Is there a gap in a weighted Motzkin chain?

Each site of an infinite chain has the states |0⟩, |u⟩, |d⟩, and H = Σhᵢ, where hᵢ acts on 2 consecutive sites as P₁ + P₂ + P₃ + P₄, with orthogonal projectors on
P₁: 2|0u⟩ − 3|u0⟩
P₂: 2|d0⟩ − 3|0d⟩
P₃: |00⟩ − 3|ud⟩
P₄: |du⟩
Bound Δ, the infimum of the positive spectrum over all finite defects and domain walls between zero-energy states.

All bounds are rounded outwards (lower ones down, upper ones up). The percentage width comes from the printed bounds, as does the percentage after “at least”, which is rounded down.

The moves conserve the count N(u) − N(d). Up to period 3, the repeating patterns on which no term acts are u and d.

Upper bounds. H maps a finite defect in such patterns only to other shapes and positions of it, and any positive level among these is at least Δ (z is the Bloch phase per step, tried at ±1). A search of hundreds of defects for low levels gave these examples:
- …ddd uuu… cannot move. On it H = 1.
- …uuu 0 uuu… only hops, in steps of 1. On it 13H = 13 − 6z − 6z⁻¹. At z = 1 this is 1/13.

On 3 sites, h₁+h₂ splits the strings on which it acts into connected classes:
000 0ud u0d ud0: [[26,−39,0,−39], [−39,157,−60,0], [0,−60,180,−60], [−39,0,−60,157]]/130, eigenvalues 0, 103/130, 157/130, 2
00u 0u0 u00 uud udu (and 1 more with this spectrum): [[53,−60,0,0,−39], [−60,130,−60,0,0], [0,−60,103,−39,0], [0,0,−39,117,0], [−39,0,0,0,247]]/130, characteristic polynomial (x − 1)(16900x⁴ − 67600x³ + 80900x² − 26600x + 729), eigenvalues 0.0301, 0.478, 1, 1.52, …
0uu u0u uu0 (and 1 more with this spectrum): [[4,−6,0], [−6,13,−6], [0,−6,9]]/13, eigenvalues 0, 7/13, 19/13
0du d0u du0: [[22,−6,0], [−6,8,−6], [0,−6,22]]/13, eigenvalues 4/13, 22/13, 2
duu (and 1 more with this spectrum): 1

Lower bounds. Let εₘ be the least nonzero level of m consecutive terms with open ends. Terms more than 1 apart commute, so their products are ≥ 0, and ‖h‖ ≤ 1. Squaring the block and adding its translates, as Knabe did, then gives Δ ≥ (mεₘ − 1)/(m − 1), which no length below makes positive. More flexibly, a semidefinite program makes Σᵢⱼhᵢhⱼ/(m − |i − j|) − γΣhᵢ/m + Y⊗1 − 1⊗Y ≥ 0 on the block, where Y acts on the excited states of m − 1 terms, within each class of strings that they connect. Over all translates Y cancels and only distant products are missing, so H² ≥ γH and Δ ≥ γ.
m | largest matrix | εₘ ≥ | in the class of | unknowns in Y | γ | seconds
2 | 5 | 0.0300 | 00u | 4 | fails (≈ −0.93) | 0.02
3 | 12 | 0.00531 | 0000 | 50 | fails (≈ −0.12) | 0.03
4 | 30 | 0.0130 | 00000 | 371 | 0.0230 | 0.2
5 | 76 | 0.0212 | 000000 | 2625 | 0.0582 | 5
6 | 196 | 0.0275 | 00uuuuu | – | not run | 0.1

What mattered at m = 4. Each version of that inequality is limited by a worst block state (uncertified), whose products at distance 0, 1, … add up to about the best γ, in units of its energy. With Y = 0 it has 20, 30, 30, 20% of its energy on successive terms (averaged over degenerate states), whereas Y forces equal shares.
version | % of its energy in the leading parts of h | products by distance | γ
Y = 0 | P₃: 49, P₄: 47, P₁: 2, P₂: 2 | 1.000, −1.295, 0.0001, ≈0 | none
no products beyond distance 1 | P₄: 49, P₃: 33, P₁: 9, P₂: 9 | 1.000, −1.320 | none
full | P₄: 55, P₃: 35, P₁: 5, P₂: 5 | 1.0000, −1.1952, 0.1967, 0.0216 | 0.0230

So 0.0582 ≤ Δ ≤ 1/13, a width of 24% of the upper bound. The level ε₆ ≤ 0.0276, with 19, 24, 7, 7, 24, 19% of its energy on successive terms (averaged over its degenerate states), lies at least 52% below Δ: the ends put it inside the bulk gap.